Bounds from closed walks for the Hubbard model on the diamond lattice at n = 1

Spin-½ electrons move on an infinite three-dimensional lattice with sites A and B in each cell. Each cell's bonds, with the far end's cell offset in brackets, are A–B, B–A(1,0,0), B–A(0,1,0), B–A(0,0,1). Each site has four bonds.

  H = −Σ_bonds t T_ij + Σ_sites U d_i,

with T_ij = Σ_σ (c†_iσ c_jσ + h.c.), n_i = n_i↑ + n_i↓ and d_i = n_i↑ n_i↓. Here t = 1 and U = 16. There is n = 1 electron per site, and e is the ground-state energy per site. What do closed walks prove about e and ⟨d⟩?

Bounds are rounded outwards (lower ones down, upper ones up). Gaps come from the printed bounds.

The Langer–Mattis bound. The lattice is bipartite, with A on one side and B on the other, so averaging over particle–hole conjugation makes every ⟨n_iσ⟩ = ½. Then b_iσ = (2n_i,−σ − 1)c_iσ has {b, b†} = 1 and ⟨{c, b†}⟩ = 0, so c and b obey Pauli's principle as two orbitals would. Since d = (c†b + b†c)/4 + n_σ/2, H is quadratic in them apart from U/4 per site, and a level ε of the hopping matrix gives the block [[ε, 2], [2, 0]] for each spin. Filling the negative levels gives
  e ≥ 4 − avg √(ε² + 16),
where avg is the mean over that matrix's spectrum. The Fermi sea in a staggered magnetic field ±Δ has ⟨d_i⟩ = ¼ − m_i², m_i being its staggered shift of ⟨n_i↑⟩. With |U|m² ≥ 2Δm − Δ²/|U|,
  e ≤ 4 + Δ²/16 − avg √(ε² + Δ²).

At wave vector k the levels solve ε² − 4 − 2 cos k₁ − 2 cos k₂ − 2 cos k₃ − 2 cos(k₁ − k₃) − 2 cos(k₁ − k₂) − 2 cos(k₂ − k₃) = 0. Let w count the walks of j steps to each site. Then Σw², averaged over the start, is M_2j = avg ε^2j.
  From A (and likewise B), by j:
    1: 1 on B(−1,0,0), B(0,−1,0), B(0,0,−1), B. Σw² = 4.
    2: 4 on A; 1 on A(−1,0,0), A(−1,0,1), A(−1,1,0), A(0,−1,0), A(0,−1,1), A(0,0,−1), A(0,0,1), A(0,1,−1), A(0,1,0), A(1,−1,0), A(1,0,−1), A(1,0,0). Σw² = 28.
    3: 7 on 4 sites; 2 on 12 sites; 1 on 12 sites. Σw² = 256.
    4: 28 on A; 12 on 12 sites; 4 on 6 sites; 2 on 24 sites; 1 on 12 sites. Σw² = 2716.
    5: 64 on 4 sites; 30 on 12 sites; 17 on 12 sites; 6 on 16 sites; 3 on 24 sites; 2 on 12 sites; 1 on 12 sites. Σw² = 31504.
    6: 256 on A; 141 on 12 sites; 72 on 6 sites; 42 on 24 sites; 24 on 12 sites; 9 on 24 sites; 6 on 8 sites; 3 on 48 sites; 1 on 12 sites. Σw² = 387136.
So M_2 = 4, M_4 = 28, M_6 = 256, M_8 = 2716, M_10 = 31504 and M_12 = 387136.

In x = ε², the square root has negative even derivatives and positive odd ones. So Gauss's quadrature overestimates its mean, and Radau's, with an extra node at x = 0, underestimates it.
  One Gauss node, at M_2: e ≥ 4 − √(4 + 16) ≥ −0.4722.
  One Radau node, at M_4/M_2 = 7 with weight M_2²/M_4 = 4/7, and Δ = 7.8: 4 + 3.8025 − (3/7) × 7.8 − (4/7)√(7 + 60.84) gives e ≤ −0.2469.
More nodes are zeros of the orthogonal polynomials P_(j+1) = εP_j − a_j P_(j−1), with a_j = 4, 3, 5, 3.4, 371/85, 23635/6307. Each sum is of weight × square root, and its bound is certified from unrounded values.
  Gauss, to M_6: x² − 12x + 20 = 0 at 2.00000 and 10.00000; 0.75000 × 4.24264 + 0.25000 × 5.09902 ≈ 4.45674, so e ≥ −0.4568.
  Radau, to M_8, Δ = 7.8: 5x² − 77x + 219 = 0 at 3.76427 and 11.63573; 0.23288 × 7.80000 + 0.62581 × 8.03768 + 0.14131 × 8.51327 ≈ 8.04953, so e ≤ −0.2470.
  Gauss, to M_10: 17x³ − 336x² + 1635x − 1484 = 0 at 1.17411, 5.82348 and 12.76711; 0.51923 × 4.14417 + 0.39571 × 4.67156 + 0.08506 × 5.36350 ≈ 4.45658, so e ≥ −0.4566.
  Radau, to M_12, Δ = 7.8: 371x³ − 8723x² + 57092x − 93281 = 0 at 2.46478, 7.56767 and 13.47969; 0.15203 × 7.80000 + 0.53929 × 7.95643 + 0.25206 × 8.27089 + 0.05662 × 8.62089 ≈ 8.04953, so e ≤ −0.2470.
Walks of 16, 24 or 32 steps give −0.4566 ≤ e ≤ −0.2470, in 0.1 s. By Radau's rule the lower formula is at most −0.4565.

Anderson's bound instead spreads one cell of H − μN over equivalent terms of an operator h on the sites A000 B000 A001 B001 A010 A100, numbered from 1, and takes its lowest level over all particle numbers. Sites are named by position, so B100 is site B of cell (1,0,0). The best weights, at μ = 8, round to
  h = −2.84(T_12 + T_25 + T_26)/3 − 1.07 T_23 − 0.09 T_34 + 2.94(d_1 + d_5 + d_6)/3 + 26.54 d_2 + 2.55 d_3 − 0.03 d_4 − 1.47(n_1 + n_5 + n_6)/3 − 13.27 n_2 − 1.27 n_3 + 0.01 n_4.
With 0, 1, 2, … electrons the lowest levels are about 0.00, −13.57, −15.24, −15.96, −16.39, −16.811, −16.812, −16.821, −16.40, −15.97, −15.25, −13.57, 0.00. The proved minimum gives e ≥ [−16.8208 + 8 × 2]/2 = −0.4104. A separate certificate, not shown, has less rounded coefficients, and its own minimum over all particle numbers gives −0.4061.
Below, U varies, and the best bounds' gap is relative to |upper bound|.
U | Langer–Mattis | cluster | upper bound | gap
4 | −1.1114 | −1.2361 | −0.8645 | 29%
8 | −0.7694 | −0.8103 | −0.4788 | 61%
16 | −0.4566 | −0.4061 | −0.2470 | 64%
32 | −0.2437 | −0.1836 | −0.1246 | 47%
64 | −0.1242 | −0.0852 | −0.0624 | 37%
The cluster is better at U = 16, 32 and 64. At large U the two formulas tend to −8/|U| and −4/|U|.

Thus, at U = 16, −0.4061 ≤ e ≤ −0.2470. The lower bound comes from the separate certificate for the cluster. Since e is concave in U with slope ⟨d⟩, the chord to U = 32 gives ⟨d⟩ ≥ (−0.1836 + 0.2470)/16 ≥ 0.003, and that to U = 8 gives ⟨d⟩ ≤ (−0.2470 + 0.7694)/8 ≤ 0.066. Uncertified, the lower formula's slope is 0.024, and a mean-field state with about the energy of the upper bound has 0.015.